What an optimal T2′ certificate looks like

Example 1: the anion HOS⁻ (SMILES [O-]S), in cc-pVDZ

The anion HOS⁻ (SMILES [O-]S). Its nuclei are fixed at these points, in Å:
O 0.045 1.074 0
S −0.098 −0.479 0
H 1.216 −0.938 0
We keep 14 electrons in 31 localized RHF/cc-pVDZ orbitals, and freeze 12 core electrons. Filled in Hartree–Fock: 1 = s(O), 2 = p(O), 3 = pz(O), 4 = σ(O–S), 5 = sp(S), 6 = pz(S), 7 = σ(S–H). Empty: 8 = σ*(O–S), 9 = σ*(S–H). Outer (empty, and beyond the valence shells): 10–18 = s, px, py, pz, dxy, dyz, dz², dxz, dx²−y² on O; 19–27 = s, px, py, pz, dxy, dyz, dz², dxz, dx²−y² on S; 28–31 = s, px, py, pz on H.

H is the Hamiltonian in these orbitals, defined by its integrals rounded to doubles, and E₀ is its lowest singlet energy, in this finite basis and not the continuum. Energies are in millihartree, measured from the Hartree–Fock energy, rounded to −472.89435 hartree. Hartree–Fock means the solution that our iterations reach, which need not be the lowest. Bounds are proved, rounding errors included, and other numbers are only computed. The bounds are rounded outwards, and the windows between them come from the printed numbers. A solve can stop short of its optimum, usually by under 0.1 millihartree, so two solves of the same program can differ slightly.

A lower bound L comes from a semidefinite program that writes H − L as a sum of squares, plus terms that vanish at this electron number and spin. The P, Q and G conditions supply the squares O†O in which O is a sum of terms a_p a_q (P), of terms a†_p a†_q (Q), or of terms a†_p a_q and a constant (G). The T2′ condition supplies (C + u)†(C + u) + (C + v)(C + v)†, whose three-body parts cancel. Here C is a sum of cubic terms a†_p a_q a_r, and u and v are sums of single annihilators. We use the doublet part of T2′, in which C has spin ½ and is a sum of terms E_pq a_r, where E_pq = a†_p↑ a_q↑ + a†_p↓ a_q↓. The dual program minimizes the energy over one- and two-electron density matrices that give the vanishing terms a zero mean and no allowed square a negative one. No real state need have these relaxed density matrices. A square's mean is a quadratic form in its coefficients, so each condition says that this form's matrix has no negative eigenvalue. To write it, we normal-order the terms with respect to Hartree–Fock, and count distinct products of spin-orbital operators as orthonormal.

An upper bound comes from a trial state, for which we try two or more choices of orbitals and starting point, suggested by a rough solve with T2′, and keep the most promising. Apart from the bound, we compute the state's second-order perturbation correction, from a random sample of its terms if there are too many to sum. After the rough solve, each solve starts near the trial state's density matrices or from an earlier solution, so a relaxed value that hardly affects the lower bound can stay too close to the trial state's.

A selected-CI trial state of about 2 million determinants in localized orbitals gives E₀ ≤ −344.8, and second-order perturbation theory would lower its energy by 2.9. P, Q and G give E₀ ≥ −456.5, so the window between the bounds is 111.7 wide. Adding T2′ gives E₀ ≥ −351.3, a window of 6.5.

Where the energy is. The pair energy of two occupied orbitals is the mean of the terms of H that move an electron from each into the empty orbitals.
pair (a selection) | in the trial state | relaxed, with P, Q and G | relaxed, with T2′ too
2,3: p(O), pz(O) | −29.0 | −31.8 | −29.5
2,4: p(O), σ(O–S) | −26.1 | −32.1 | −26.7
3,4: pz(O), σ(O–S) | −22.0 | −26.5 | −22.4
4,4: σ(O–S), σ(O–S) | −20.3 | −29.7 | −20.8
5,5: sp(S), sp(S) | −17.2 | −26.7 | −17.7
7,7: σ(S–H), σ(S–H) | −25.2 | −33.0 | −25.7

Where the slack is. The certificate isn't unique, since a conserved quantity such as N̂ times an annihilator can be moved between C and u and v. We move all of those out of C, which makes its coefficients traceless. A block's weight is the sum of its squared coefficients, its rank counts its orthogonal squares that weigh over 1 millihartree, and its slack is the mean of its squares in the trial state. The slacks add up to the window, apart from rounding. A spin multiplet of squares counts once in the rank, and in full in the weight. With T2′, the ranks can depend on how many squares our solver starts with, and need not be what the optimum requires. With P, Q and G alone:
block | rank | weight | slack
singlet P | 291 | 29000 | 18.90
triplet P | 222 | 66000 | 15.17
singlet Q | 19 | 1800 | 6.16
triplet Q | 2 | 180 | 0.58
singlet G | 169 | 50000 | 49.98
triplet G | 103 | 23000 | 20.81
With T2′:
block | rank | weight | slack
singlet P | 75 | 6300 | 0.08
triplet P | 47 | 4900 | 0.01
singlet Q | 1 | 110 | 0.03
triplet Q | 0 | under 1 | 0.00
singlet G | 15 | 4000 | 0.94
triplet G | 6 | 170 | 0.00
T2′ | 36 | 71000 | 5.35

Dressed annihilators. The Hartree–Fock state is annihilated by a_s if s is empty and by a†_s if s is filled. So call a_s the leading term of s, in u if s is empty and in v if it is filled. Let Z be the Gram matrix of the T2′ squares' coefficients, shared equally between the two spins, and let W be its block on the leading terms. Column s of Z W⁻¹ defines a square τ_s with the coefficient 1 on the leading term of s and 0 on the other leading terms. Here W is nearly singular, so in forming the τ_s we don't count the leading term of 9. With no repulsion, W could be f − μ on the empty orbitals and μ − f on the filled ones, for the Fock matrix f and a Fermi level μ. The table compares them, for the valence orbitals and one outer orbital of each type. It then gives, in thousandths, the trial state's mean of the leading term's square alone (n_s or 1 − n_s, for one spin), its mean of τ_s, and the mean of τ_s at the relaxed density matrices of P, Q and G, where a negative value is a violation. We start the solver with each W_ss near |f_ss − μ|. We stop it once the bound has settled, so a W_ss that hardly affects the bound can still be well off its optimal value.
orbital (a selection) | f_ss | W_ss | leading term alone | τ_s | τ_s, relaxed
1 s(O) | −649 | 610 | 11.4 | 0.35 | −7.1
2 p(O) | −157 | 177 | 22.9 | 1.02 | −4.8
3 pz(O) | −154 | 151 | 14.8 | 0.66 | 16.6
4 σ(O–S) | −612 | 612 | 22.4 | 0.48 | −14.6
5 sp(S) | −427 | 476 | 19.1 | 0.44 | −14.2
6 pz(S) | −121 | 201 | 21.7 | 0.64 | 1.2
7 σ(S–H) | −413 | 475 | 21.2 | 0.38 | −13.2
8 σ*(O–S) | 679 | 166 | 24.8 | 0.74 | −1.4
9 σ*(S–H) | 603 | 141 | 25.9 | – | –
10 outer s(O) | 2321 | 1719 | 4.0 | 0.06 | −0.9
11 outer px(O) | 1615 | 1049 | 7.3 | 0.10 | −1.2
14 outer dxy(O) | 3375 | 2732 | 2.0 | 0.04 | −1.1
19 outer s(S) | 1086 | 621 | 3.2 | 0.09 | −1.0
20 outer px(S) | 982 | 528 | 2.7 | 0.08 | −0.2
23 outer dxy(S) | 1330 | 811 | 5.4 | 0.15 | −3.9
28 outer s(H) | 735 | 309 | 2.5 | 0.19 | −2.8
29 outer px(H) | 2284 | 1673 | 1.3 | 0.04 | −0.3

Off the diagonal:
orbitals (a selection) | f_st | W_st
1,4 (occupied) | −331 | 279
5,7 (occupied) | −170 | 144
4,5 (occupied) | −161 | 137
3,6 (occupied) | −101 | 89
15,24 (empty) | 348 | 317
18,27 (empty) | −323 | −307
14,23 (empty) | 320 | 292
12,18 (empty) | 308 | 286

Double excitations. If the state has the amplitude t on the excitation i↑ j↓ → a↑ b↓, then to first order τ_a needs the term −t E_bj a_i and τ_i the term t E_jb a_a, in order to vanish on it. First-order perturbation theory with the diagonal of f gives t = −(ai|bj)/Δ, where Δ = f_aa + f_bb − f_ii − f_jj. The trial state's counterpart is ⟨a†_a↑ a†_b↓ a_j↓ a_i↑⟩.
i,j → a,b (a selection) | (ai|bj) | Δ | first-order t | trial state | coefficient in τ_a | in τ_i
1,1 → 8,8: s(O), s(O) → σ*(O–S), σ*(O–S) | 51 | 2656 | −0.019 | −0.023 | 0.023 | −0.032
1,3 → 10,13: s(O), pz(O) → outer s(O), outer pz(O) | 107 | 4728 | −0.023 | −0.024 | 0.025 | −0.014
2,2 → 9,9: p(O), p(O) → σ*(S–H), σ*(S–H) | 32 | 1520 | −0.021 | −0.032 | – | −0.035
2,3 → 11,13: p(O), pz(O) → outer px(O), outer pz(O) | 115 | 3530 | −0.033 | −0.031 | 0.036 | −0.018
3,3 → 8,8: pz(O), pz(O) → σ*(O–S), σ*(O–S) | 26 | 1666 | −0.016 | −0.023 | 0.026 | −0.037
3,3 → 13,13: pz(O), pz(O) → outer pz(O), outer pz(O) | 156 | 3516 | −0.044 | −0.049 | 0.050 | −0.021
4,2 → 8,9: σ(O–S), p(O) → σ*(O–S), σ*(S–H) | −52 | 2051 | 0.025 | 0.033 | −0.030 | 0.033
4,2 → 8,11: σ(O–S), p(O) → σ*(O–S), outer px(O) | −87 | 3063 | 0.028 | 0.025 | −0.026 | 0.027
4,3 → 8,13: σ(O–S), pz(O) → σ*(O–S), outer pz(O) | −94 | 3049 | 0.031 | 0.029 | −0.028 | 0.030
4,4 → 8,8: σ(O–S), σ(O–S) → σ*(O–S), σ*(O–S) | 154 | 2582 | −0.060 | −0.072 | 0.072 | −0.077
5,5 → 8,8: sp(S), sp(S) → σ*(O–S), σ*(O–S) | 42 | 2212 | −0.019 | −0.029 | 0.025 | −0.036
5,5 → 9,9: sp(S), sp(S) → σ*(S–H), σ*(S–H) | 46 | 2060 | −0.022 | −0.033 | – | −0.039
5,6 → 8,24: sp(S), pz(S) → σ*(O–S), outer dyz(S) | −43 | 2445 | 0.018 | 0.023 | −0.023 | 0.025
5,6 → 9,26: sp(S), pz(S) → σ*(S–H), outer dxz(S) | 43 | 2293 | −0.019 | −0.023 | – | −0.025
6,6 → 22,22: pz(S), pz(S) → outer pz(S), outer pz(S) | 75 | 2128 | −0.035 | −0.041 | 0.043 | −0.027
6,6 → 24,24: pz(S), pz(S) → outer dyz(S), outer dyz(S) | 73 | 2678 | −0.027 | −0.032 | 0.034 | −0.029
6,6 → 25,25: pz(S), pz(S) → outer dz²(S), outer dz²(S) | 93 | 2844 | −0.033 | −0.044 | 0.046 | −0.038
6,6 → 26,26: pz(S), pz(S) → outer dxz(S), outer dxz(S) | 80 | 2526 | −0.032 | −0.038 | 0.040 | −0.030
7,7 → 9,9: σ(S–H), σ(S–H) → σ*(S–H), σ*(S–H) | 123 | 2032 | −0.061 | −0.082 | – | −0.085
7,7 → 28,28: σ(S–H), σ(S–H) → outer s(H), outer s(H) | 54 | 2296 | −0.024 | −0.028 | 0.039 | −0.024
7,7 → 30,30: σ(S–H), σ(S–H) → outer py(H), outer py(H) | 91 | 4626 | −0.020 | −0.023 | 0.026 | −0.016
7,7 → 31,31: σ(S–H), σ(S–H) → outer pz(H), outer pz(H) | 91 | 4472 | −0.020 | −0.024 | 0.026 | −0.017

Other terms. These are the largest coefficients of E_pq a_r in some of the τ_s. Before each we give the integral (sr|pq), to which its product with a†_s contributes.

τ_5, led by sp(S):
p,q,r | (sr|pq) | coefficient
29,29,9: outer px(H), outer px(H), σ*(S–H) | 69 | −0.08
31,31,9: outer pz(H), outer pz(H), σ*(S–H) | 63 | −0.08
5,5,5: sp(S), sp(S), sp(S) | 578 | −0.07
9,27,5: σ*(S–H), outer dx²−y²(S), sp(S) | −59 | 0.07
30,30,9: outer py(H), outer py(H), σ*(S–H) | 62 | −0.07
5,6,6: sp(S), pz(S), pz(S) | 86 | −0.07
20,20,5: outer px(S), outer px(S), sp(S) | 400 | −0.07
19,20,5: outer s(S), outer px(S), sp(S) | −64 | 0.06

τ_6, led by pz(S):
p,q,r | (sr|pq) | coefficient
22,22,6: outer pz(S), outer pz(S), pz(S) | 409 | −0.14
28,7,31: outer s(H), σ(S–H), outer pz(H) | −11 | 0.13
9,7,31: σ*(S–H), σ(S–H), outer pz(H) | −23 | 0.11
31,31,31: outer pz(H), outer pz(H), outer pz(H) | 62 | −0.09
22,19,5: outer pz(S), outer s(S), sp(S) | 65 | −0.09
25,25,6: outer dz²(S), outer dz²(S), pz(S) | 484 | −0.09
26,26,6: outer dxz(S), outer dxz(S), pz(S) | 474 | −0.09
9,26,5: σ*(S–H), outer dxz(S), sp(S) | 45 | −0.09

How the squares rebuild H. The term a†_s↑ a†_p↓ a_q↓ a_r↑ has the coefficient (sr|pq) in H. The T2′ squares supply it through products of a cubic term with a single operator from u or v, which can carry any of the four indices, and through products of two cubic terms. Up to rounding, the parts in each row add up to the integral.
integral (a selection) | value | single s | single r | single p | single q | two cubic terms | P | Q and G
(1,2|1,2) | 116 | 38 | 6 | 38 | 6 | 2 | 1 | 27
(1,3|1,3) | 125 | 39 | 8 | 39 | 8 | 2 | 1 | 29
(1,3|2,17) | 97 | 12 | 1 | 3 | 71 | 3 | 0 | 6
(1,3|10,13) | 96 | 35 | 15 | 9 | 15 | 18 | 0 | 3
(1,3|16,3) | 115 | 1 | 4 | 86 | 6 | 4 | 0 | 15
(3,13|3,13) | 156 | 4 | 53 | 4 | 53 | 6 | 2 | 33
(3,16|10,13) | 88 | 6 | 70 | 2 | −7 | 5 | 0 | 12
(4,8|4,8) | 154 | 41 | 16 | 41 | 16 | 13 | 2 | 26

Example 2: hydrogen thioperoxide with its S–O–H3 angle at 100°, in 6-31G

The definitions and methods carry over from above, with every symbol now referring to this example.

Hydrogen thioperoxide (H₂OS, SMILES OS), with its S–O–H3 angle set to 100°. Its nuclei are fixed at these points, in Å:
O 0.086 −0.014 −1.083
S −0.11 −0.047 0.565
H3 0.966 −0.401 −1.155
H4 0.116 1.262 0.787
We keep 14 electrons in 20 localized RHF/6-31G orbitals, and freeze 12 core electrons. Filled in Hartree–Fock: 1 = sp(O), 2 = p(O), 3 = σ(O–S), 4 = σ(O–H3), 5 = sp(S), 6 = p(S), 7 = σ(S–H4). Empty: 8 = σ*(O–S), 9 = σ*(O–H3), 10 = σ*(S–H4). Outer (empty, and beyond the valence shells): 11–14 = s, px, py, pz on O; 15–18 = s, px, py, pz on S; 19 = s on H3; 20 = s on H4.

Energies are in millihartree, measured from the Hartree–Fock energy, rounded to −473.40570 hartree.

A selected-CI trial state of about 500,000 determinants in localized orbitals gives E₀ ≤ −197.0, and second-order perturbation theory would lower its energy by 0.66. P, Q and G give E₀ ≥ −241.6, so the window between the bounds is 44.6 wide. Adding T2′ gives E₀ ≥ −198.9, a window of 1.9.

Where the energy is.
pair (a selection) | in the trial state | relaxed, with P, Q and G | relaxed, with T2′ too
1,1: sp(O), sp(O) | −10.4 | −14.8 | −10.5
1,2: sp(O), p(O) | −12.9 | −15.3 | −13.0
1,3: sp(O), σ(O–S) | −11.1 | −12.5 | −11.2
1,4: sp(O), σ(O–H3) | −9.3 | −9.9 | −9.4
2,2: p(O), p(O) | −10.0 | −11.8 | −10.1
2,3: p(O), σ(O–S) | −16.2 | −18.6 | −16.4
2,4: p(O), σ(O–H3) | −13.8 | −16.0 | −14.0
3,3: σ(O–S), σ(O–S) | −19.7 | −22.6 | −19.8
4,4: σ(O–H3), σ(O–H3) | −20.0 | −24.3 | −20.1
5,5: sp(S), sp(S) | −7.8 | −11.8 | −8.0
5,6: sp(S), p(S) | −4.8 | −7.4 | −4.9
7,7: σ(S–H4), σ(S–H4) | −17.5 | −20.2 | −17.6

Where the slack is. With P, Q and G alone:
block | rank | weight | slack
singlet P | 85 | 6900 | 3.57
triplet P | 61 | 14000 | 4.89
singlet Q | 20 | 2200 | 3.75
triplet Q | 4 | 660 | 1.18
singlet G | 99 | 21000 | 23.09
triplet G | 59 | 9400 | 8.07
With T2′:
block | rank | weight | slack
singlet P | 39 | 2900 | 0.03
triplet P | 25 | 1600 | 0.01
singlet Q | 4 | 260 | 0.02
triplet Q | 0 | under 1 | 0.00
singlet G | 11 | 1500 | 0.29
triplet G | 12 | 400 | 0.01
T2′ | 21 | 26000 | 1.44

Dressed annihilators.
orbital (a selection) | f_ss | W_ss | leading term alone | τ_s | τ_s, relaxed
1 sp(O) | −830 | 465 | 9.6 | 0.19 | −3.8
2 p(O) | −548 | 201 | 11.4 | 0.21 | −0.5
3 σ(O–S) | −858 | 544 | 21.4 | 0.21 | −7.1
4 σ(O–H3) | −1010 | 670 | 13.8 | 0.11 | −3.8
5 sp(S) | −717 | 446 | 10.7 | 0.16 | −6.0
6 p(S) | −413 | 151 | 8.2 | 0.20 | −0.8
7 σ(S–H4) | −735 | 465 | 15.3 | 0.11 | −4.7
8 σ*(O–S) | 239 | 105 | 24.6 | 0.32 | −7.8
9 σ*(O–H3) | 515 | 351 | 12.9 | 0.11 | −2.1
10 σ*(S–H4) | 338 | 242 | 17.6 | 0.18 | −5.7
11 outer s(O) | 1629 | 1441 | 3.6 | 0.03 | −0.9
12 outer px(O) | 1262 | 1082 | 4.5 | 0.04 | −1.3
15 outer s(S) | 517 | 443 | 3.6 | 0.05 | −0.6
16 outer px(S) | 523 | 463 | 5.7 | 0.05 | −1.0
19 outer s(H3) | 907 | 772 | 1.0 | 0.03 | −0.3

Off the diagonal:
orbitals (a selection) | f_st | W_st
1,4 (occupied) | −266 | 241
1,3 (occupied) | −234 | 203
3,4 (occupied) | −215 | 186
5,7 (occupied) | −192 | 175
9,19 (empty) | 379 | 315
10,20 (empty) | 305 | 254
9,11 (empty) | −153 | −128
8,14 (empty) | −153 | −94

Double excitations.
i,j → a,b (a selection) | (ai|bj) | Δ | first-order t | trial state | coefficient in τ_a | in τ_i
1,1 → 8,8: sp(O), sp(O) → σ*(O–S), σ*(O–S) | 41 | 2138 | −0.019 | −0.022 | 0.025 | −0.034
1,2 → 11,13: sp(O), p(O) → outer s(O), outer py(O) | 80 | 4205 | −0.019 | −0.020 | 0.020 | −0.012
1,3 → 8,8: sp(O), σ(O–S) → σ*(O–S), σ*(O–S) | −5 | 2166 | 0.002 | 0.019 | −0.023 | 0.026
2,2 → 13,13: p(O), p(O) → outer py(O), outer py(O) | 130 | 3492 | −0.037 | −0.042 | 0.042 | −0.032
3,2 → 8,13: σ(O–S), p(O) → σ*(O–S), outer py(O) | −85 | 2843 | 0.030 | 0.028 | −0.028 | 0.030
3,3 → 8,8: σ(O–S), σ(O–S) → σ*(O–S), σ*(O–S) | 156 | 2194 | −0.071 | −0.095 | 0.091 | −0.098
3,4 → 8,9: σ(O–S), σ(O–H3) → σ*(O–S), σ*(O–H3) | 74 | 2622 | −0.028 | −0.027 | 0.027 | −0.030
3,5 → 8,8: σ(O–S), sp(S) → σ*(O–S), σ*(O–S) | −15 | 2053 | 0.007 | 0.026 | −0.023 | 0.025
4,2 → 9,13: σ(O–H3), p(O) → σ*(O–H3), outer py(O) | −88 | 3271 | 0.027 | 0.027 | −0.023 | 0.025
4,4 → 9,9: σ(O–H3), σ(O–H3) → σ*(O–H3), σ*(O–H3) | 182 | 3050 | −0.060 | −0.078 | 0.066 | −0.073
5,5 → 8,8: sp(S), sp(S) → σ*(O–S), σ*(O–S) | 56 | 1912 | −0.029 | −0.041 | 0.033 | −0.052
5,5 → 10,10: sp(S), sp(S) → σ*(S–H4), σ*(S–H4) | 45 | 2110 | −0.021 | −0.029 | 0.028 | −0.036
5,5 → 15,15: sp(S), sp(S) → outer s(S), outer s(S) | 40 | 2468 | −0.016 | −0.019 | 0.020 | −0.015
5,6 → 15,16: sp(S), p(S) → outer s(S), outer px(S) | 38 | 2170 | −0.018 | −0.022 | 0.023 | −0.014
5,7 → 10,10: sp(S), σ(S–H4) → σ*(S–H4), σ*(S–H4) | −16 | 2128 | 0.008 | 0.027 | −0.024 | 0.028
6,6 → 8,8: p(S), p(S) → σ*(O–S), σ*(O–S) | 22 | 1304 | −0.017 | −0.027 | 0.025 | −0.038
6,6 → 15,15: p(S), p(S) → outer s(S), outer s(S) | 33 | 1860 | −0.018 | −0.024 | 0.024 | −0.021
6,6 → 16,16: p(S), p(S) → outer px(S), outer px(S) | 64 | 1872 | −0.034 | −0.043 | 0.042 | −0.028
7,6 → 10,16: σ(S–H4), p(S) → σ*(S–H4), outer px(S) | −39 | 2009 | 0.019 | 0.022 | −0.019 | 0.022
7,7 → 10,10: σ(S–H4), σ(S–H4) → σ*(S–H4), σ*(S–H4) | 140 | 2146 | −0.065 | −0.097 | 0.077 | −0.095
7,7 → 20,20: σ(S–H4), σ(S–H4) → outer s(H4), outer s(H4) | 71 | 3288 | −0.022 | −0.023 | 0.019 | −0.017

Other terms.

τ_5, led by sp(S):
p,q,r | (sr|pq) | coefficient
5,5,5: sp(S), sp(S), sp(S) | 580 | −0.10
20,20,10: outer s(H4), outer s(H4), σ*(S–H4) | 51 | −0.09
17,17,5: outer py(S), outer py(S), sp(S) | 360 | −0.08
15,17,5: outer s(S), outer py(S), sp(S) | −52 | 0.08
7,7,8: σ(S–H4), σ(S–H4), σ*(O–S) | 11 | −0.07
20,20,8: outer s(H4), outer s(H4), σ*(O–S) | 10 | −0.07
2,2,8: p(O), p(O), σ*(O–S) | −57 | 0.07
15,15,5: outer s(S), outer s(S), sp(S) | 357 | −0.07

τ_8, led by σ*(O–S):
p,q,r | (sr|pq) | coefficient
1,1,1: sp(O), sp(O), sp(O) | −28 | −0.14
1,1,3: sp(O), sp(O), σ(O–S) | 197 | 0.14
5,5,3: sp(S), sp(S), σ(O–S) | −88 | −0.14
2,2,3: p(O), p(O), σ(O–S) | 188 | 0.13
6,6,3: p(S), p(S), σ(O–S) | −71 | −0.11
5,5,8: sp(S), sp(S), σ*(O–S) | 407 | 0.11
7,7,3: σ(S–H4), σ(S–H4), σ(O–S) | −63 | −0.11
19,19,8: outer s(H3), outer s(H3), σ*(O–S) | 275 | −0.11

τ_9, led by σ*(O–H3):
p,q,r | (sr|pq) | coefficient
1,1,1: sp(O), sp(O), sp(O) | −46 | −0.11
4,4,9: σ(O–H3), σ(O–H3), σ*(O–H3) | 709 | 0.10
9,9,9: σ*(O–H3), σ*(O–H3), σ*(O–H3) | 674 | 0.07
19,19,9: outer s(H3), outer s(H3), σ*(O–H3) | 521 | 0.07
9,4,4: σ*(O–H3), σ(O–H3), σ(O–H3) | 182 | 0.07
19,19,4: outer s(H3), outer s(H3), σ(O–H3) | −89 | −0.06
1,1,4: sp(O), sp(O), σ(O–H3) | 170 | 0.06
2,2,4: p(O), p(O), σ(O–H3) | 167 | 0.06

How the squares rebuild H.
integral (a selection) | value | single s | single r | single p | single q | two cubic terms | P | Q and G
(1,2|1,2) | 104 | 21 | 12 | 21 | 12 | 1 | 0 | 37
(1,2|11,13) | 68 | 21 | 15 | 8 | 15 | 9 | 0 | 0
(2,4|2,9) | 30 | 6 | 1 | 7 | 13 | 2 | 0 | 1
(3,8|3,8) | 156 | 45 | 12 | 45 | 12 | 14 | 1 | 27
(3,8|14,8) | −84 | −29 | 1 | −28 | 3 | −12 | 1 | −22
(4,9|4,9) | 182 | 43 | 31 | 43 | 31 | −2 | 9 | 28
(5,6|5,6) | 88 | 20 | 9 | 20 | 9 | 0 | 0 | 30
(5,6|5,16) | −32 | −8 | −1 | −9 | −13 | 1 | 0 | −2
(5,6|15,16) | 53 | 27 | 12 | 3 | 2 | 8 | 0 | 1
(7,20|10,20) | −75 | −13 | −24 | −1 | −22 | 2 | −17 | 0
(8,14|8,14) | 78 | 0 | 28 | 0 | 28 | 2 | 12 | 8
(9,19|9,19) | 97 | −3 | 8 | −3 | 8 | −10 | 95 | 1

Example 3: hydrogen thioperoxide with its H3–O–S–H4 dihedral at 60°, in 6-31+G

The definitions and methods carry over from above, with every symbol now referring to this example.

Hydrogen thioperoxide (H₂OS, SMILES OS), turned about its O–S bond so that the dihedral H3–O–S–H4 is 60° (from 103°). Its nuclei are fixed at these points, in Å:
O −0.094 0.137 −1.069
S −0.062 −0.1 0.574
H3 0.734 −0.169 −1.457
H4 1.011 0.672 0.833
We keep 14 electrons in 28 localized RHF/6-31+G orbitals, and freeze 12 core electrons. Filled in Hartree–Fock: 1 = sp(O), 2 = p(O), 3 = σ(O–S), 4 = σ(O–H3), 5 = sp(S), 6 = p(S), 7 = σ(S–H4). Empty: 8 = σ*(O–S), 9 = σ*(O–H3), 10 = σ*(S–H4). Outer (empty, and beyond the valence shells): 11–18 = s, s′, px, py, pz, px′, py′, pz′ on O; 19–26 = s, s′, px, py, pz, px′, py′, pz′ on S; 27 = s on H3; 28 = s on H4.

Energies are in millihartree, measured from the Hartree–Fock energy, rounded to −473.41319 hartree.

A selected-CI trial state of about 1 million determinants in natural orbitals gives E₀ ≤ −202.2, and second-order perturbation theory would lower its energy by 1.2. P, Q and G give E₀ ≥ −249.8, so the window between the bounds is 47.6 wide. Adding T2′ gives E₀ ≥ −204.8, a window of 2.6.

Where the energy is.
pair (a selection) | in the trial state | relaxed, with P, Q and G | relaxed, with T2′ too
1,1: sp(O), sp(O) | −11.0 | −15.7 | −11.2
1,2: sp(O), p(O) | −13.9 | −16.4 | −14.1
1,3: sp(O), σ(O–S) | −11.9 | −13.7 | −12.1
2,2: p(O), p(O) | −10.5 | −12.5 | −10.7
2,3: p(O), σ(O–S) | −16.6 | −18.9 | −16.8
2,4: p(O), σ(O–H3) | −14.2 | −16.6 | −14.4
3,3: σ(O–S), σ(O–S) | −19.1 | −22.4 | −19.2
3,4: σ(O–S), σ(O–H3) | −12.7 | −14.7 | −12.9
4,4: σ(O–H3), σ(O–H3) | −19.4 | −24.0 | −19.6
5,5: sp(S), sp(S) | −8.2 | −12.3 | −8.4
7,7: σ(S–H4), σ(S–H4) | −17.5 | −20.4 | −17.7

Where the slack is. With P, Q and G alone:
block | rank | weight | slack
singlet P | 225 | 18000 | 4.00
triplet P | 180 | 35000 | 5.12
singlet Q | 19 | 2100 | 3.91
triplet Q | 4 | 630 | 1.23
singlet G | 157 | 28000 | 24.67
triplet G | 99 | 14000 | 8.57
With T2′:
block | rank | weight | slack
singlet P | 134 | 12000 | 0.05
triplet P | 118 | 18000 | 0.01
singlet Q | 3 | 220 | 0.03
triplet Q | 0 | under 1 | 0.00
singlet G | 22 | 1500 | 0.21
triplet G | 33 | 1300 | 0.01
T2′ | 32 | 34000 | 2.15

Dressed annihilators.
orbital (a selection) | f_ss | W_ss | leading term alone | τ_s | τ_s, relaxed
1 sp(O) | −804 | 428 | 11.2 | 0.26 | −4.4
2 p(O) | −550 | 191 | 12.9 | 0.27 | −0.3
3 σ(O–S) | −873 | 540 | 21.1 | 0.26 | −7.9
4 σ(O–H3) | −1032 | 671 | 13.8 | 0.14 | −4.4
5 sp(S) | −720 | 424 | 11.1 | 0.22 | −6.5
6 p(S) | −415 | 133 | 8.7 | 0.32 | 0.3
7 σ(S–H4) | −743 | 452 | 15.4 | 0.16 | −5.0
8 σ*(O–S) | 236 | 118 | 24.1 | 0.44 | −8.4
9 σ*(O–H3) | 511 | 362 | 12.8 | 0.16 | −2.0
10 σ*(S–H4) | 331 | 248 | 17.3 | 0.21 | −5.5
11 outer s(O) | 820 | 726 | 3.7 | 0.06 | −1.1
13 outer px(O) | 574 | 504 | 4.8 | 0.07 | −1.2
19 outer s(S) | 585 | 519 | 3.3 | 0.08 | −0.5
21 outer px(S) | 361 | 334 | 3.1 | 0.08 | −0.4
27 outer s(H3) | 1189 | 1042 | 0.8 | 0.03 | −0.3

Off the diagonal:
orbitals (a selection) | f_st | W_st
1,4 (occupied) | −264 | 236
1,3 (occupied) | −229 | 198
3,4 (occupied) | −208 | 178
5,7 (occupied) | −194 | 177
11,12 (empty) | −613 | −531
15,18 (empty) | −499 | −417
14,17 (empty) | −473 | −393
13,16 (empty) | −466 | −386

Double excitations.
i,j → a,b (a selection) | (ai|bj) | Δ | first-order t | trial state | coefficient in τ_a | in τ_i
1,1 → 8,8: sp(O), sp(O) → σ*(O–S), σ*(O–S) | 36 | 2080 | −0.017 | −0.020 | 0.023 | −0.031
2,2 → 14,14: p(O), p(O) → outer py(O), outer py(O) | 86 | 2212 | −0.039 | −0.038 | 0.039 | −0.032
2,3 → 14,8: p(O), σ(O–S) → outer py(O), σ*(O–S) | −71 | 2215 | 0.032 | 0.030 | −0.031 | 0.027
2,4 → 14,9: p(O), σ(O–H3) → outer py(O), σ*(O–H3) | −74 | 2649 | 0.028 | 0.027 | −0.028 | 0.023
3,3 → 8,8: σ(O–S), σ(O–S) → σ*(O–S), σ*(O–S) | 154 | 2218 | −0.069 | −0.090 | 0.087 | −0.094
3,5 → 8,8: σ(O–S), sp(S) → σ*(O–S), σ*(O–S) | −15 | 2065 | 0.007 | 0.025 | −0.021 | 0.024
4,3 → 9,8: σ(O–H3), σ(O–S) → σ*(O–H3), σ*(O–S) | 71 | 2652 | −0.027 | −0.025 | 0.020 | −0.023
4,4 → 9,9: σ(O–H3), σ(O–H3) → σ*(O–H3), σ*(O–H3) | 180 | 3086 | −0.058 | −0.075 | 0.064 | −0.071
5,5 → 8,8: sp(S), sp(S) → σ*(O–S), σ*(O–S) | 57 | 1912 | −0.030 | −0.043 | 0.034 | −0.054
5,5 → 10,10: sp(S), sp(S) → σ*(S–H4), σ*(S–H4) | 45 | 2102 | −0.021 | −0.029 | 0.029 | −0.036
6,6 → 8,8: p(S), p(S) → σ*(O–S), σ*(O–S) | 22 | 1302 | −0.017 | −0.027 | 0.026 | −0.041
6,6 → 19,19: p(S), p(S) → outer s(S), outer s(S) | 32 | 2000 | −0.016 | −0.022 | 0.025 | −0.019
6,6 → 22,22: p(S), p(S) → outer py(S), outer py(S) | 34 | 1566 | −0.022 | −0.025 | 0.024 | −0.017
7,5 → 10,10: σ(S–H4), sp(S) → σ*(S–H4), σ*(S–H4) | −16 | 2125 | 0.008 | 0.027 | −0.026 | 0.025
7,7 → 10,10: σ(S–H4), σ(S–H4) → σ*(S–H4), σ*(S–H4) | 140 | 2148 | −0.065 | −0.096 | 0.080 | −0.094
7,7 → 28,28: σ(S–H4), σ(S–H4) → outer s(H4), outer s(H4) | 72 | 3434 | −0.021 | −0.021 | 0.022 | −0.016

Other terms.

τ_3, led by σ(O–S):
p,q,r | (sr|pq) | coefficient
1,1,8: sp(O), sp(O), σ*(O–S) | 190 | −0.16
5,5,8: sp(S), sp(S), σ*(O–S) | −87 | 0.15
2,2,8: p(O), p(O), σ*(O–S) | 185 | −0.15
4,4,8: σ(O–H3), σ(O–H3), σ*(O–S) | 166 | −0.14
6,6,8: p(S), p(S), σ*(O–S) | −70 | 0.13
9,9,8: σ*(O–H3), σ*(O–H3), σ*(O–S) | 134 | −0.13
7,7,8: σ(S–H4), σ(S–H4), σ*(O–S) | −61 | 0.12
10,10,8: σ*(S–H4), σ*(S–H4), σ*(O–S) | −52 | 0.12

τ_8, led by σ*(O–S):
p,q,r | (sr|pq) | coefficient
5,5,8: sp(S), sp(S), σ*(O–S) | 410 | 0.14
1,1,3: sp(O), sp(O), σ(O–S) | 190 | 0.13
5,5,3: sp(S), sp(S), σ(O–S) | −87 | −0.13
1,1,1: sp(O), sp(O), sp(O) | −18 | −0.12
2,2,3: p(O), p(O), σ(O–S) | 185 | 0.12
6,6,3: p(S), p(S), σ(O–S) | −70 | −0.11
4,4,3: σ(O–H3), σ(O–H3), σ(O–S) | 166 | 0.11
7,7,3: σ(S–H4), σ(S–H4), σ(O–S) | −61 | −0.10

How the squares rebuild H.
integral (a selection) | value | single s | single r | single p | single q | two cubic terms | P | Q and G
(1,2|1,2) | 98 | 22 | 11 | 22 | 11 | 2 | 0 | 30
(3,8|3,8) | 154 | 43 | 13 | 43 | 13 | 22 | 1 | 18
(4,9|4,9) | 180 | 42 | 30 | 42 | 30 | 12 | 9 | 14
(4,27|9,27) | −73 | −15 | −21 | 1 | −26 | 2 | −15 | 0
(5,6|5,6) | 89 | 21 | 9 | 21 | 9 | 0 | 0 | 28
(7,28|10,28) | −76 | −11 | −27 | 0 | −26 | 2 | −13 | 0
(9,27|9,27) | 95 | −3 | 4 | −3 | 4 | −7 | 100 | 0
(10,28|10,28) | 87 | 2 | 16 | 2 | 16 | −2 | 55 | 0